Making a bootstrap see the offset charge of a loop of four Josephson junctions

Superconducting islands 1, 2 and 3 and the ground, 0, are joined by the junctions 1–0, 1–3 (area 0.5), 2–0 and 2–3. A junction of the default area, 1, has capacitance C and Josephson energy 1, in units of e²/2C. H = 4(n − g)ᵀc⁻¹(n − g) + V, where c is the capacitance matrix in units of C, nⱼ = −i ∂/∂φⱼ counts Cooper pairs, with no cut-off, the offset charges are g = (0.5, 0, 0.25), and
  V = −cos φ₁ − cos φ₂ − 0.5 cos(φ₁ − φ₃) − cos(φ₂ − φ₃).
Bound the ground energy E₀.

Bounds, including those on the charging energy, ε and the shift, are rounded outwards (lower ones down, upper ones up). Gaps and percentages come from the printed numbers.

Here c = [1.5, 0, −0.5; 0, 2, −1; −0.5, −1, 1.5], so the charging energy at g = 0 is 3.2n₁² + 1.6n₁n₂ + 3.2n₁n₃ + 3.2n₂² + 4.8n₂n₃ + 4.8n₃². With the offsets it is 3.2n₁² + 1.6n₁n₂ + 3.2n₁n₃ + 3.2n₂² + 4.8n₂n₃ + 4.8n₃² − 4n₁ − 2n₂ − 4n₃ + 1.5. With uⱼ = exp(iφⱼ), n − g has the same commutators as n, so squares alone can't prove more than the ground energy at g = 0. But charges are integers, which makes each of these products P nonnegative:
  n₁(n₁ − 1), n₂(n₂ − 1), n₃(n₃ − 1), (n₁ + n₂)(n₁ + n₂ − 1), (n₁ + n₃)(n₁ + n₃ − 1), (n₂ + n₃)(n₂ + n₃ − 1), (n₁ − n₃)(n₁ − n₃ − 1), (n₁ − n₂)(n₁ − n₂ − 1), (n₂ − n₃)(n₂ − n₃ + 1), (n₁ + n₂ + n₃)(n₁ + n₂ + n₃ − 1)

Subtracting
  1.9n₁(n₁ − 1) + 0.3n₃(n₃ − 1) + 0.3(n₂ + n₃)(n₂ + n₃ − 1)
leaves the charging energy 1.3n₁² + 1.6n₁n₂ + 3.2n₁n₃ + 2.9n₂² + 4.2n₂n₃ + 4.2n₃² − 2.1n₁ − 1.7n₂ − 3.4n₃ + 1.5, which is at least 0.5774 for all real n. Its offset can only raise the energy, so E₀ ≥ 0.5774 + min ε, where ε is the local energy of any exp F under 1.3n₁² + 1.6n₁n₂ + 3.2n₁n₃ + 2.9n₂² + 4.2n₂n₃ + 4.2n₃² + V. Take
  F = 0.35 cos φ₁ + 0.27 cos φ₂ + 0.14 cos(φ₁ − φ₃) + 0.27 cos(φ₂ − φ₃)
  ∂₁F = −0.35 sin φ₁ − 0.14 sin(φ₁ − φ₃)
  ∂₂F = −0.27 sin φ₂ − 0.27 sin(φ₂ − φ₃)
  ∂₃F = 0.14 sin(φ₁ − φ₃) + 0.27 sin(φ₂ − φ₃)
  ε = −0.313575 − 0.545 cos φ₁ − 0.217 cos φ₂ − 0.04362 cos φ₃ + 0.079625 cos 2φ₁ + 0.0756 cos(φ₁ + φ₂) − 0.178 cos(φ₁ − φ₃) − 0.12474 cos(φ₁ − φ₂) + 0.105705 cos 2φ₂ − 0.217 cos(φ₂ − φ₃) − 0.0147 cos(2φ₁ − φ₃) − 0.12474 cos(φ₁ + φ₂ − φ₃) + 0.0756 cos(φ₁ − φ₂ + φ₃) + 0.04914 cos(φ₁ − φ₂ − φ₃) + 0.05832 cos(2φ₂ − φ₃) + 0.02254 cos(2φ₁ − 2φ₃) + 0.04914 cos(φ₁ + φ₂ − 2φ₃) + 0.105705 cos(2φ₂ − 2φ₃)
A sum of squares proves ε ≥ −1.38, so E₀ ≥ −0.8026. On the charge states (0, −1, 1), (0, 0, 0), (0, 0, 1), (0, 1, 0), (1, −1, 1), (1, 0, 0),
  H = [2.7, −0.5, −0.5, 0, −0.5, 0; −0.5, 1.5, 0, −0.5, 0, −0.5; −0.5, 0, 2.3, −0.5, 0, −0.25; 0, −0.5, −0.5, 2.7, 0, 0; −0.5, 0, 0, 0, 3.5, −0.5; 0, −0.5, −0.25, 0, −0.5, 0.7],
and the vector (0.2, 0.55, 0.21, 0.16, 0.19, 1) gives E₀ ≤ 0.28.

Level L imposes ⟨O†O⟩ ≥ 0 on products of up to L of V's exponentials, or up to L − 1 and one charge, and ⟨O†PO⟩ ≥ 0 on products of up to L − 1. The duals are checked exactly. The gap is the distance to the best upper bound, relative to the shift E₀(g) − E₀(0) ≈ 0.494.

L | free moments | lower bound without P | with P | gap | seconds
1 | 38 | −0.91 | −0.62 | 1.2 | 0.06
2 | 340 | −0.5154 | −0.0455 | 0.082 | 8

A trial state with all |nⱼ| ≤ 9 gives E₀ ≤ −0.005. At g = 0, the last bound without P and a similar trial state put E₀(0) in [−0.5154, −0.4994], so the shift lies in [0.4539, 0.5104]. At level 2 the heaviest term with P is about 1.3 O†PO, with P = n₁(n₁ − 1) and O ≈ 1 − 0.1u₁ + 0.1u₂ − 0.1u₂⁻¹ − 0.1u₁⁻¹ − 0.1u₂u₃⁻¹ + 0.1u₂⁻¹u₃ − 0.1u₁⁻¹u₃, rounded to tenths and without any smaller terms.

kept at level 2 (selected cases) | lower bound | part of the full gain
no P | −0.5154 | 0%
only ⟨P⟩ ≥ 0 | −0.2298 | 60.8%
only single islands' P | −0.0890 | 90.7%
only P = n₁(n₁ − 1) | −0.1897 | 69.3%
only P = n₂(n₂ − 1) | −0.5154 | 0%
only P = n₃(n₃ − 1) | −0.3915 | 26.4%
only P = (n₁ + n₂)(n₁ + n₂ − 1) | −0.4410 | 15.8%
only P = (n₁ + n₃)(n₁ + n₃ − 1) | −0.4337 | 17.4%
only P = (n₂ + n₃)(n₂ + n₃ − 1) | −0.3915 | 26.4%
only P = (n₁ + n₂ + n₃)(n₁ + n₂ + n₃ − 1) | −0.4337 | 17.4%
everything | −0.0455 | 100%

The last optimum without P has ⟨n⟩ = g, and its least ⟨P⟩ is ⟨n₁(n₁ − 1)⟩ = −0.19, which no integer charge allows.

As the first offset varies, with the products P shifted to follow it:

g₁ | E₀, from level 2 and a trial state
0 | [−0.297, −0.266]
0.2 | [−0.132, −0.093]
0.4 | [0.011, 0.051]
0.6 | [−0.148, −0.112]
0.8 | [−0.304, −0.275]